The inverse-distance sum at H in HSeSeH from density matrices under an energy cap

HSeSeH is a chain H–Se–Se–H with dihedral angle τ (0° is cis), with its middle bond along z. It has Se–H = 1.48 Å, Se–Se = 2.36 Å, ∠HSeSe = 97° and τ = 90°. Ĥ is the Coulomb Hamiltonian of 10 electrons (60 more are frozen) in 8 orbitals: 16a² 16b² 17a² 17b² 18a² of Hartree–Fock (RHF) in cc-pVDZ, and the 3 virtual combinations closest to the STO-3G space. Its rounded integrals define a finite-basis problem, not the continuum one. Energies are in mEh, with totals counted from E(RHF) = −4800.795 Eh. The Fock levels are 16a −547 (64% on Se), 16b −514 (72% on Se), 17a −435 (100% on Se), 17b −361 (96% on Se), 18a −359 (96% on Se), 18b 140 (100% on Se), 19a 324 (51% on H) and 19b 329 (51% on H). Percentages are uncertified weights of orbitals on sets of like atoms and, below, of vectors in excitations i → a of the RHF determinant (only the largest are listed).

ψ is the lowest of 600 ¹A states (in C₂), and A is the inverse-distance sum at H, Σ1/r over the active electrons, with r measured from the H nucleus, averaged over the 2 such atoms (in a₀⁻¹). Operators are projected on these states. Enclose ⟨A⟩ in ψ by semidefinite programs over the 580 elements of the one- and two-electron density matrices, given the electron number N, the spin S and an upper bound U on the energy. Bounds are rounded outwards. Widths are taken from the printed bounds; other table entries, intermediate steps and diagnostics use unrounded values.

The one-electron matrix of A has the rounded eigenvalues 0.236, 0.243, 0.245, 0.249, 0.265, 0.282, 0.639, 0.668. Filling the unrounded ones from either end with 5 pairs gives A₋ = 2.47 ≤ A ≤ A₊ = 4.21. Shell by shell, RHF gives 2×0.4155 (16a) + 2×0.3621 (16b) + 2×0.2442 (17a) + 2×0.2592 (17b) + 2×0.2582 (18a) ≈ 3.078. Every state has ⟨O†O⟩ ≥ 0 for O ~ aa (D), a†a† (Q) and a†a (G), and ⟨O†O + OO†⟩ ≥ 0 for aaa (T1) and a†aa (T2). For O ~ a†a that keep its spin and spatial symmetry, the eigenstate ψ also obeys 12 Brillouin equations ⟨[Ĥ, O]⟩ = 0 (B) and, being the lowest, stability, ⟨[O†, [Ĥ, O]]⟩ ≥ 0 (St). So ⟨A⟩ lies between the extremes of A over all density matrices that pass these tests and have ⟨Ĥ⟩ ≤ U; no gap is needed. With U = −42.00, from full CI, verified dual solutions give these intervals, whose widths are in units of 0.0194, the distance from RHF's 3.0784 to the uncertified true 3.0978:
conditions | largest block | seconds | energy ≥ | ⟨A⟩ | width
D and occupations ≤ 2 | 20 | 0.78 | −3376 | [2.47, 4.21] | 90
DQ | 20 | 1.1 | −238 | [2.90, 3.74] | 43
DQG | 32 | 3.0 | −44.8 | [3.056, 3.143] | 4.5
DQG + B | 32 | 2.7 | −44.8 | [3.090, 3.109] | 0.98
DQG + T1 + T2 | 256 | 110 | −42.050 | [3.092, 3.104] | 0.62
DQG + T1 + T2 + B | 256 | 110 | −42.050 | [3.0966, 3.0990] | 0.12

B removes 78% of the DQG width. It cannot raise the energy bound, since the relaxed set is closed under orbital rotations. T1 and T2 take the distance from that bound to U from 2.8 to 0.05, for which a square-root law predicts a width of 0.087×√(0.05/2.8) ≈ 0.012; it is 0.012. Keeping occupations between 0 and 2, DQG + B gives [3.088, 3.112] without D, [3.084, 3.132] without Q and [3.07, 3.60] without G.

On states of this N and S, with the squares O†O sorted by O's spin, the DQG certificates read, with rounded multipliers, A − 3.056 ⪰ 0.00791(U − Ĥ) + squares, whose mean in ψ includes 52% from singlet G, 22% from triplet G and 13% from singlet Q; and 3.143 − A ⪰ 0.00803(U − Ĥ) + squares, whose mean in ψ includes 47% from singlet G, 21% from singlet Q and 20% from triplet G. DQG's extreme one-electron density matrices (uncertified) differ most in:
element | of A | at the minimum | in ψ | at the maximum
16a–19a | 0.179 | −0.049 | 0.005 | 0.055
16b–19b | 0.164 | −0.031 | 0.019 | 0.069
17b–19b | 0.062 | −0.003 | 0.018 | 0.050
18a–19a | 0.063 | −0.002 | 0.020 | 0.050
The minimum has |⟨[Ĥ, O]⟩| = 87 for the rotation of 16a into 19a, and a violated doublet T2 condition, led by a†(18b) a(18b) a(17a). The maximum has |⟨[Ĥ, O]⟩| = 87 for the rotation of 16a into 19a, and a violated doublet T2 condition, led by a†(18b) a(19b) a(16b).

Looser caps give these intervals, beside the extremes over genuine states under the same cap:
cap U | all ¹A states (uncertified) | DQG | DQG + B | DQG + B + St
none | – | [2.47, 4.21] | [2.77, 4.19] | [2.96, 3.76]
0 (RHF) | [2.93, 3.27] | [2.92, 3.28] | [3.067, 3.149] | [3.068, 3.149]
−40.6 (CISD) | [3.067, 3.129] | [3.04, 3.16] | [3.088, 3.111] | [3.088, 3.111]
−42.00 (full CI) | [3.0956, 3.1000] | [3.056, 3.143] | [3.090, 3.109] | [3.090, 3.109]

Under the RHF and CISD caps, DQG + B gives a narrower interval than perfect knowledge of which density matrices belong to states would. With no cap, B and St leave 46% of DQG's interval, and B alone 82%. The RHF value, 3.07836, is first excluded by DQG + B, and DQG + T1 + T2 + B proves that correlation in this space raises ⟨A⟩ by 0.0182 to 0.0207 a₀⁻¹.